Size consistency of a 2-RDM bound: the π electrons of ethenethiol with its C1–C2 bond stretched to 2.40 Å, far from 4 electrons in 4 orbitals of triplet propadienone with its C2–C3 bond stretched to 2.20 Å

A. Ethenethiol (C₂H₄S, SMILES C=CS, with its heavy atoms numbered from the left), with its C1–C2 bond stretched from 1.32 to 2.40 Å. Bond lengths in Å: C2–S 1.75. We keep 4 electrons in 3 localized RHF/6-31G* orbitals, and freeze the other 28. Filled in the mean field: 1 = p(C1), 2 = π(C2–S). Empty: 3 = π*(C2–S).

B. Triplet propadienone (C₃H₂O, SMILES C=C=C=O, with its heavy atoms numbered from the left), with its C2–C3 bond stretched from 1.27 to 2.20 Å. It lies in the yz plane. Bond lengths in Å: C3–O 1.19. We keep 4 electrons in 4 localized ROHF/6-31G* orbitals of the triplet, and freeze the other 24. Filled in the mean field: 4 = σ(C2–C3). Half filled: 5 = py(C2), 6 = πx*(C3–O). Empty: 7 = σ*(C2–C3).

H = Σ h_pq E_pq + ½ Σ (pq|rs)(E_pq E_rs − δ_qr E_ps), where E_pq = a_p†a_q + b_p†b_q, and a and b annihilate up and down electrons. Our bounds are for this finite model, defined by these rounded integrals, with h_pq = h_qp, (pq|rs) = (qp|rs) = (rs|pq) and all others zero. All energies are in millihartree.
h11 = −1054, h22 = −1186, h33 = −922, h44 = −1890, h55 = −1347, h66 = −1252, h77 = −1566, h12 = −13, h13 = 12, h47 = 20
(11|11) = 495, (11|22) = 155, (11|33) = 236, (22|22) = 432, (22|33) = 316, (33|33) = 514, (44|44) = 522, (44|55) = 364, (44|66) = 402, (44|77) = 518, (55|55) = 551, (55|66) = 216, (55|77) = 450, (66|66) = 492, (66|77) = 372, (77|77) = 579
(12|12) = 3, (13|13) = 36, (23|23) = 58, (45|45) = 24, (46|46) = 49, (47|47) = 163, (56|56) = 1, (57|57) = 31, (67|67) = 28
(11|12) = −7, (11|13) = −73, (11|23) = 28, (22|12) = −1, (22|13) = 36, (22|23) = −49, (33|12) = 21, (33|13) = 63, (33|23) = 80, (44|47) = −35, (55|47) = 126, (66|47) = −115, (77|47) = 38
(12|13) = 7, (12|23) = 11, (13|23) = 12, (45|57) = 25, (46|67) = −34

A and B are so far apart that they don't interact, but we treat them as one system, so N = 8. Does the error of a lower bound add over the two, and how cheaply can we bound the energy E of the lowest singlet to within 0.4, using no density matrix that covers a whole molecule? The variational 2-RDM (two-electron reduced density matrix) lower bound, or bootstrap, is a semidefinite program. Its unknowns are the one- and two-body moments (expectation values), and it minimizes ⟨H⟩ under conditions that the true state meets. The moments that it finds, the minimizer, need not be those of any state. They can be taken real, and averaged over spin rotations, the changes of orbitals' signs that leave H unchanged and a common phase of A's orbitals. We start with the sum rules ⟨N⟩ = 8, ⟨E_pq N⟩ = 8⟨E_pq⟩ and ⟨S²⟩ = 0, and with ⟨O†O⟩ ≥ 0 for every O that removes two electrons (the P condition), adds two (Q) or moves one (G). At each step we try further conditions, going on to larger ones, up to a limit, if none gains much. We shortlist them by their results, and from that list keep the cheapest that meets the target, or else the cheapest that gains at least half as much as the best.

For orbital 1, say, α1 = a1†a1, β1 = b1†b1, α1′ = 1 − α1, n1 = E11, m1 = 2 − n1, q1 = n1 − 1, S1 is its spin, and z1, s1 and d1 project on zero, single and double occupation. A configuration lists the number of electrons in each orbital. The upper bound comes from a trial state, here the lowest singlet eigenvector, at −7176.941. Its main configurations, with their weights rounded down, are 2202110 90.0%, 2201111 4.5%, 2200112 3.9%, 2022110 0.47%, 1212110 0.33%, 0222110 0.30%. Numbers are computed in floating point unless they are called proved. Proved bounds are rounded outwards. Unproved energies and gains can be off by 1 in their last digit, as we round them so that they add up. Working uses the printed numbers, an expectation value given without working uses the unrounded moments, and a 0 may be a small number rounded.

The best way to share the electrons is A with 4 electrons and spin 0, at −2946.036, and B with 4 electrons and spin 0, at −4230.905. On each alone, P, Q and G leave gaps of 0.000 and 6.080, which add up to 6.080. H has no terms that link A and B, so equally good minimizers can differ in the moments that do, and a difference or violation there may cost no energy.

Step 1. P, Q and G give −7184.709, which leaves a gap of 7.768. We show a few of the moments, rounded, in units of 10⁻⁴. We mostly pick ones that differ a lot from the trial state's, or that a test below depends on.
moment | meaning | trial state | minimizer
m4 | holes in σ(C2–C3) of B | 1258 | 1266
q5 | excess electrons in py(C2) of B | 0 | 118
q6 | excess electrons in πx*(C3–O) of B | 0 | −449
s6 | πx*(C3–O) of B singly occupied | 10000 | 9531
m4n7 | holes in σ(C2–C3) of B times electrons in σ*(C2–C3) of B | 2052 | 2512
m4q5 | holes in σ(C2–C3) of B times excess electrons in py(C2) of B | 0 | −214
E74² | a pair from σ(C2–C3) of B to σ*(C2–C3) of B | −3809 | −4289
Against the trial state, the minimizer changes the terms of H that move no electrons by +9.95. Among the others, it saves most on moving a pair from σ(C2–C3) of B to σ*(C2–C3) of B (−7.82), then an electron from σ(C2–C3) of B to σ*(C2–C3) of B (−6.57).

From the trial state to the minimizer, A's mean number of electrons goes 4.0000 → 3.9969, its variance 0.0000 → 0.0020 and its squared spin 0.0000 → 0.0140. A's energy changes by +0.920, and B's by −8.688.

To find the numbered tests, we scan thousands of simple inequalities at the minimizer, and pick a few that it breaks, favouring short ones with a large estimated gain.

(1) An orbital that is empty or doubly occupied acts as a spin ½ (Anderson's pseudospin), which adding a pair flips. W = ¼[(n4 − 1)(n5 − 1) + (E45² + E54²)] is a product of the pseudospins of σ(C2–C3) of B and py(C2) of B. It is ¼ or −¾ if neither is singly occupied, and otherwise 0. So W ≤ ¼(1 − s5).
⟨¼(1 − s5) − W⟩ = ⟨¼ − ¼ q5 − ¼ s5 + ¼ m4q5 − ½ E54²⟩ = 2500 − ¼(118) − ¼(9880) + ¼(−214) − ½(38) = −72, which is impossible. The trial state gives 0.

(2) X = n7 − m4, the electrons in σ(C2–C3) of B and σ*(C2–C3) of B less 2, takes integer values, so X² ≥ X.
⟨X⟩ = ⟨n7 − m4⟩ = 1627 − 1266 = 361
⟨X²⟩ = ⟨m4 + n7 + 2 z4 + 2 d7 − 2 m4n7⟩ = 1266 + 1627 + 2(524) + 2(591) − 2(2512) = 99
⟨½X(X − 1)⟩ = ½(99) − ½(361) = −131, which is impossible. The trial state gives 0.

Erdahl's T1 condition is ⟨O†O + OO†⟩ ≥ 0 for any sum O of products of three annihilators. The three-body terms cancel. T2 is like T1, but for products of a creator followed by two annihilators. T2′ extends T2 by letting each of its two squares add its own single annihilators, on any of the same orbitals, to O. Braces limit O to some orbitals. Three sets in braces give the orbitals for each of O's three factors. Doublet or quartet limits O to that spin. We can ask that a few orbitals have a positive reduced density matrix, with only the electron numbers and spins that the other orbitals can complete. Its higher moments are new unknowns, shared with any other condition on those orbitals.
A condition's cost is its number of Lagrange multipliers: one for an equation or inequality, and r(r + 1)/2 for each spin block with r rows, which makes 3724 for P, Q and G. Its least eigenvalue is that of its matrix at the current minimizer, in the moments' units, with a row for each distinct product of operators. Its gain is the rise in the bound when we add it and solve again. A density matrix has a row for each allowed state. Higher moments are chosen to make the least eigenvalue as large as possible, even where kept conditions share them.
We usually include T1 or T2 on one whole molecule, drawn at random. To search for good orbitals for another condition, we estimate the gains of many choices, solve with up to three of the most promising, and list the best. Other candidates may just take the orbitals of a numbered test. In all we solve with 13 conditions, and list 9.
condition | cost | least eigenvalue | gain
density matrix of {4,7} | 15 | −16 | 0.599
density matrix of {4,5} | 15 | −36 | 0.791
(2) for every choice of orbitals | 21 | – | 0.609
(1) for every choice of orbitals | 42 | – | 0.579
T2′ on {4,5} | 81 | −111 | 0.775
density matrix of {4,5,7} | 105 | −17 | 6.433
T1 on {4,5}{5,7}{4,6,7} | 130 | −141 | 3.173
quartet T2 on {4,5,6,7} | 300 | −177 | 5.806
T2 on {1,2,3} | 423 | −14 | 0.074
We keep the density matrix of {4,5,7}, and the gap falls to 1.335.

Step 2.
moment | meaning | trial state | minimizer
S2·S5 | spin correlation of π(C2–S) of A and py(C2) of B | 0 | 29
S3·S5 | spin correlation of π*(C2–S) of A and py(C2) of B | 0 | 59
S4·S6 | spin correlation of σ(C2–C3) of B and πx*(C3–O) of B | −146 | −56
S5·S6 | spin correlation of py(C2) of B and πx*(C3–O) of B | −7054 | −7211
E74² | a pair from σ(C2–C3) of B to σ*(C2–C3) of B | −3809 | −3968

A's mean number of electrons goes 4.0000 → 3.9992, its variance 0.0000 → 0.0001 and its squared spin 0.0000 → 0.0050. A's energy changes by +0.2055, and B's by −1.5402.

(3) An odd number of electrons in p(C1) of A, π(C2–S) of A, π*(C2–S) of A and py(C2) of B leaves a net spin. With Y = m1 + m2 − n3 − q5 and T = S1 + S2 + S3 − S5, Y + 2Tz is odd, so its square is at least 1, and averaging over rotations gives 3Y² + 4T² ≥ 3.
⟨Y²⟩ = ⟨1 + m1 + m2 + n3 + 2 z1 + 2 z2 + 2 d3 − s5 + 2 m1m2 − 2 m1n3 − 2 m1q5 − 2 m2n3 − 2 m2q5 + 2 n3q5⟩ = 10000 + 148 + 139 + 279 + 2(35) + 2(54) + 2(105) − 10000 + 2(29) − 2(240) − 2(0) − 2(265) − 2(0) + 2(0) = 2
⟨T²⟩ = ⟨¾ s1 + ¾ s2 + ¾ s3 + ¾ s5 + 2 S1·S2 + 2 S1·S3 − 2 S1·S5 + 2 S2·S3 − 2 S2·S5 − 2 S3·S5⟩ = ¾(78) + ¾(31) + ¾(69) + ¾(10000) + 2(−9) + 2(−24) − 2(21) + 2(−9) − 2(29) − 2(59) = 7331.5
⟨3Y² + 4T² − 3⟩ = 3(2) + 4(7331.5) − 30000 = −668, which is impossible. The trial state gives 0.

(4) This tests the amplitude for moving an electron from σ(C2–C3) of B to σ*(C2–C3) of B with the T1 operators u = a4a5a6 and v = a5a6a7, writing (u,v) for ⟨u†v + vu†⟩.
(u,u) = ⟨α4α5α6 + α4′α5′α6′⟩ = ⟨¼ + ¼ q5 + ¼ q6 − ¼ m4q5 − ¼ m4q6 + ¼ q5q6 + ⅓ S4·S5 + ⅓ S4·S6 + ⅓ S5·S6⟩ = 2500 + ¼(0) + ¼(−3) − ¼(0) − ¼(−2) + ¼(0) + ⅓(−276) + ⅓(−56) + ⅓(−7211) ≈ −14.6, which is already impossible
(v,v) = ⟨α5α6α7 + α5′α6′α7′⟩ = ⟨¼ − ¼ q5 − ¼ q6 + ¼ q5q6 + ¼ q5n7 + ¼ q6n7 + ⅓ S5·S6 + ⅓ S5·S7 + ⅓ S6·S7⟩ = 2500 − ¼(0) − ¼(−3) + ¼(0) + ¼(0) + ¼(−11) + ⅓(−7211) + ⅓(−121) + ⅓(−212) ≈ −16.7, which is already impossible
(u,v) = ⟨−a7†a4 + a7†a4α5 + a7†a4α6⟩ = ⟨−⅙ E74 + ⅙ E74q5 + ⅙ E74q6 − ⅙ E54E75 − ⅙ E64E76⟩ = −⅙(463) + ⅙(0) + ⅙(3) − ⅙(−3085) − ⅙(2712) = −14.5
For O = u + v, (O,O) = −14.6 + (−16.7) + 2(−14.5) ≈ −60, which is impossible. The trial state gives 0.

We solve with 13 conditions, and list 9.
condition | cost | least eigenvalue | gain
(3) alone | 1 | – | 0.099
(4) with any coefficients | 3 | −30 | 0.772
T1 on {5}{6}{4,7} | 13 | −30 | 0.772
T2 on {3,5} | 39 | −45 | 0.006
T1 on {6}{4,7}{4,5,7} | 42 | −107 | 1.308
density matrix of {4,6,7} | 105 | −11 | 1.318
quartet T2 on {4,6,7}†{4,6,7}{5,6,7} | 171 | −124 | 1.288
quartet T2 on {4,5,6,7} | 300 | −124 | 1.298
T2 on {1,2,3} | 423 | −4.8 | 0.031
We keep T1 on {6}{4,7}{4,5,7}, and the gap falls to 0.027.

In place of our additions, the density matrices of {1,2,3} and {4,5,6,7} would treat each molecule exactly, cost 1007 and leave 0.000. Since H conserves A's number of electrons, we could also fix it with further sum rules, and take the least of the bounds for all possible numbers. For those nearest the trial state's, P, Q and G alone then give −6839.612 for 3, −7183.864 for 4 and −6837.709 for 5.

Our two additions cost 147, and meet the target. Leaving out each addition in turn would lose 5.054 and 1.308. For comparison, P, Q and G would leave 1.240 with all of T1 at a cost of 6958, or 0.000 with all of T2′ at a cost of 74781.

For the conditions that we kept, the Lagrange multipliers write H as a constant plus terms with nonnegative expectation values (a sum-of-squares certificate, too long to print). Rounding them and the trial state, checking in exact arithmetic and rounding the result outwards proves −7176.969 ≤ E ≤ −7176.941.
Evaluating the certificate in the trial state shows where the remaining gap is, rounded so as to add up: 0.023 in P and 0.004 in G. The other conditions have under 0.001 each.